Proving the ground-state spin of a seven-site cluster with 10 bonds as the repulsion varies

The seven sites have one orbital each, and the 10 bonds are 1–2–3–4–5, 6–7, 1–3, 1–5, 1–6, 2–6 and 3–6. The Hamiltonian is H = −Σ tᵢⱼhᵢⱼ + U Σ nᵢ↑nᵢ↓, where hᵢⱼ = Σσ (c†ᵢσ cⱼσ + h.c.) hops along a bond. The hopping tᵢⱼ is −1.5 on 1–2 and 2–3, and −1 on the other bonds.

E(S) is the finite model's lowest energy with four electrons and total spin S. Which spin is lowest at each point of 1 ≤ U ≤ 3?

Lower bounds are rounded down, intervals where the spin is proved are rounded inwards, and those that contain a crossing outwards. Percentages come from the printed intervals.

The one-electron levels are −2, −1.862, −1.411, 0, 0.417, 1.090 and 3.766, so four free electrons close a shell below a gap of 0.451. Values on a grid prove nothing in between, but each E is a minimum of functions linear in U, and so is concave. It therefore lies above the chord through any two lower bounds, between their points, and below the straight line ⟨H(U)⟩ of any one trial state, whose slope is that state's number of doubly occupied sites. The lower bounds below come from verified Cholesky factorizations (the numbers of multiplets are 196 for S = 0 and 210 for S = 1; 0.1 s in all), and the lines from the lowest state at each point, rounded upwards.

U | E(0) ≥ | line above E(0) | E(1) ≥ | line above E(1) | other spins ≥
1 | −7.0717 | −7.5782 + 0.5067U | −6.9417 | −7.228 + 0.2864U | −5.2730
1.8 | −6.7431 | −7.3419 + 0.3328U | −6.7374 | −7.1449 + 0.2265U | −5.2730
2 | −6.6795 | −7.2879 + 0.3043U | −6.6934 | −7.1204 + 0.2136U | −5.2730
3 | −6.4278 | −7.055 + 0.2091U | −6.5082 | −6.9877 + 0.1599U | −5.2730

The lines above E(1) from U = 2 and 3 meet at U ≈ 2.471, at a height of −6.5926. The nearest rival chord, under E(0), is at −6.5609 there and clears both ends too, so S = 1 on that whole interval. Between U = 1.8 and 2, the chord under E(1) minus the line −7.3419 + 0.3328U above E(0) goes from 0.00546 to −0.0171, which gives S = 0 from 1.8 up to 1.848. Between U = 2 and 1.8, the chord under E(0) minus the line −7.1204 + 0.2136U above E(1) goes from 0.0137 to −0.00718, which gives S = 1 from 2 down to 1.869. The points were chosen one at a time, each near the middle of a long stretch that was still open. Using every interval's chords and the lines from its two ends, they decide this much:

point added | proved | share of the range left open
1 and 3 | S = 0 on (1, 1.44); S = 1 on (2.51, 3) | 54%
2 | S = 0 on (1, 1.74); S = 1 on (1.93, 3) | 9.5%
1.8 | S = 0 on (1, 1.848); S = 1 on (1.865, 3) | 0.85%

The singlet and the triplet cross somewhere in 1.848 ≤ U ≤ 1.865. At U = 1.8 their lines' slopes are 0.3328 and 0.2265, so raising U favours the triplet.